A wire network of seven cells at flux 3/10 per square

· 1 2 2 · ·
· 1 2 2 3 3
4 4 2 2 · 5
6 · 7 · · ·

Equal digits mark the unit squares of one cell, and thin wires follow the cells' outlines. With f = 3/10 flux quanta per square, bound the lowest eigenvalue λ of (−i d/ds − a)², where a is the vector potential along a wire and junctions are Kirchhoff. In a superconductor, λ sets the Little–Parks shift of Tc.

Bounds are rounded outwards (lower ones down, upper ones up). Percentages come from the printed bounds.

From the picture's lower left corner, the junctions are at A(2, 4), B(4, 3), C(1, 2), D(2, 2), E(4, 2), F(5, 2), G(6, 2), H(0, 1), I(1, 1), J(2, 1), K(3, 1). A ring of length P whose flux is δ from an integer costs at least (2πδ/P)². Share out each wire's kinetic energy among rings:

cells enclosed | wires | P | flux | level | share | share×level ≥
1 | AC AD CD | 6 | 3/5 | 4π²/225 | 1/4 | 0.0438
3 | BE BG EF FG | 6 | 3/5 | 4π²/225 | 1/4 | 0.0438
4 | CD CH DJ HI IJ | 6 | 3/5 | 4π²/225 | 1/4 | 0.0438
5 | FG FG′ | 4 | 3/10 | 9π²/400 | 1/4 | 0.0555
6 | HI HI′ | 4 | 3/10 | 9π²/400 | 1/4 | 0.0555
7 | JK JK′ | 4 | 3/10 | 9π²/400 | 1/4 | 0.0555
1, 2 | AB AC BE CD DJ EK JK | 12 | 12/5 | π²/225 | 1/2 | 0.0219
2, 3 | AB AD BG DJ EF EK FG JK | 14 | 12/5 | 4π²/1225 | 1/4 | 0.0080
1, 2, 4, 6, 7 | AB AC BE CH EK HI′ IJ JK′ | 18 | 18/5 | 4π²/2025 | 1/4 | 0.0048

No wire's shares may exceed 1 in all, and each wire collects share×level from every ring through it. The phase θ is for later.

wire | cells beside it | ℓ | θ = 2πf∫x dy | share used | cost per probability
AB | 2 | 3 | −12π/5 | 1 | 0.0219 + 0.0080 + 0.0048 = 0.0347
AC | 1 | 3 | −6π/5 | 1 | 0.0438 + 0.0219 + 0.0048 = 0.0705
AD | 1, 2 | 2 | −12π/5 | 1/2 | 0.0438 + 0.0080 = 0.0518
BE | 2, 3 | 1 | −12π/5 | 1 | 0.0438 + 0.0219 + 0.0048 = 0.0705
BG | 3 | 3 | −18π/5 | 1/2 | 0.0438 + 0.0080 = 0.0518
CD | 1, 4 | 1 | 0 | 1 | 0.0438 + 0.0438 + 0.0219 = 0.1095
CH | 4 | 2 | 0 | 1/2 | 0.0438 + 0.0048 = 0.0486
DJ | 2, 4 | 1 | −6π/5 | 1 | 0.0438 + 0.0219 + 0.0080 = 0.0737
EF | 3 | 1 | 0 | 1/2 | 0.0438 + 0.0080 = 0.0518
EK | 2 | 2 | −12π/5 | 1 | 0.0219 + 0.0080 + 0.0048 = 0.0347
FG | 3, 5 | 1 | 0 | 3/4 | 0.0438 + 0.0555 + 0.0080 = 0.1073
FG′ | 5 | 3 | 3π/5 | 1/4 | 0.0555
HI | 4, 6 | 1 | 0 | 1/2 | 0.0438 + 0.0555 = 0.0993
HI′ | 6 | 3 | 3π/5 | 1/2 | 0.0555 + 0.0048 = 0.0603
IJ | 4 | 1 | 0 | 1/2 | 0.0438 + 0.0048 = 0.0486
JK | 2, 7 | 1 | 0 | 1 | 0.0555 + 0.0219 + 0.0080 = 0.0854
JK′ | 7 | 3 | 3π/5 | 1/2 | 0.0555 + 0.0048 = 0.0603

The cheapest wire bounds the whole, so λ ≥ 0.0347, set by AB and EK. From above, London's trial state has constant modulus. If its phase winds (0, 2, 1, 1, 0, 0, 0) times around the cells, its loop currents 2πj obey Kirchhoff's equations, with lengths as resistances and winding − flux as the source:

6j₁ − 2j₂ − j₄ = −3/5
−2j₁ + 10j₂ − j₃ − j₄ − j₇ = 2 − 9/5
−j₂ + 6j₃ − j₅ = 1 − 3/5
−j₁ − j₂ + 6j₄ − j₆ = 1 − 3/5
−j₃ + 4j₅ = −3/10
−j₄ + 4j₆ = −3/10
−j₂ + 4j₇ = −3/10

Thus j ≈ (−0.0918, 0.0041, 0.0572, 0.0413, −0.0607, −0.0647, −0.0740), and Σj×(right side) ≈ 0.1551. Times 4π², over the total length 32, this gives λ ≤ 0.1914. The windings (1, 2, 1, 1, 0, 0, 0) give the next-lowest value, 0.1967.

Solving on each wire gives an exact count. The levels below k² number Σ⌊kℓ/π⌋ plus the negative pivots of the Hermitian matrix with diagonal Σ cot kℓ and off-diagonals −Σexp(iθ)/sin kℓ.

Here every kℓ is below π, so only the pivots count.

k | pivots, A to K | count
0.3824 | 1.94, 2.77, 3.22, 3.51, 3.19, 3.17, 0.914, 2.99, 3.23, 3.92, 0.0038 | 0
0.3825 | 1.94, 2.77, 3.22, 3.50, 3.19, 3.17, 0.911, 2.99, 3.23, 3.92, −0.0062 | 1

The count gives 0.146229 ≤ λ ≤ 0.146307. The rings reach 24% of that upper bound, and London's exceeds it by 31%.

The three methods at this and other fields:

flux f | rings' bound, best shares | λ | London's bound | windings
1/20 | 0.0156 | 0.0318 to 0.0319 | 0.0334 | (0, 0, 0, 0, 0, 0, 0)
1/10 | 0.0245 | 0.0481 to 0.0482 | 0.0493 | (0, 1, 0, 0, 0, 0, 0)
1/5 | 0.0394 | 0.145 to 0.146 | 0.183 | (0, 1, 0, 1, 0, 0, 0)
3/10 | 0.0374 | 0.146229 to 0.146307 | 0.192 | (0, 2, 1, 1, 0, 0, 0)
2/5 | 0.0318 | 0.111 to 0.112 | 0.184 | (1, 2, 1, 1, 0, 0, 0)
1/2 | 0.0453 | 0.0839 to 0.0840 | 0.239 | (1, 3, 1, 1, 0, 0, 1)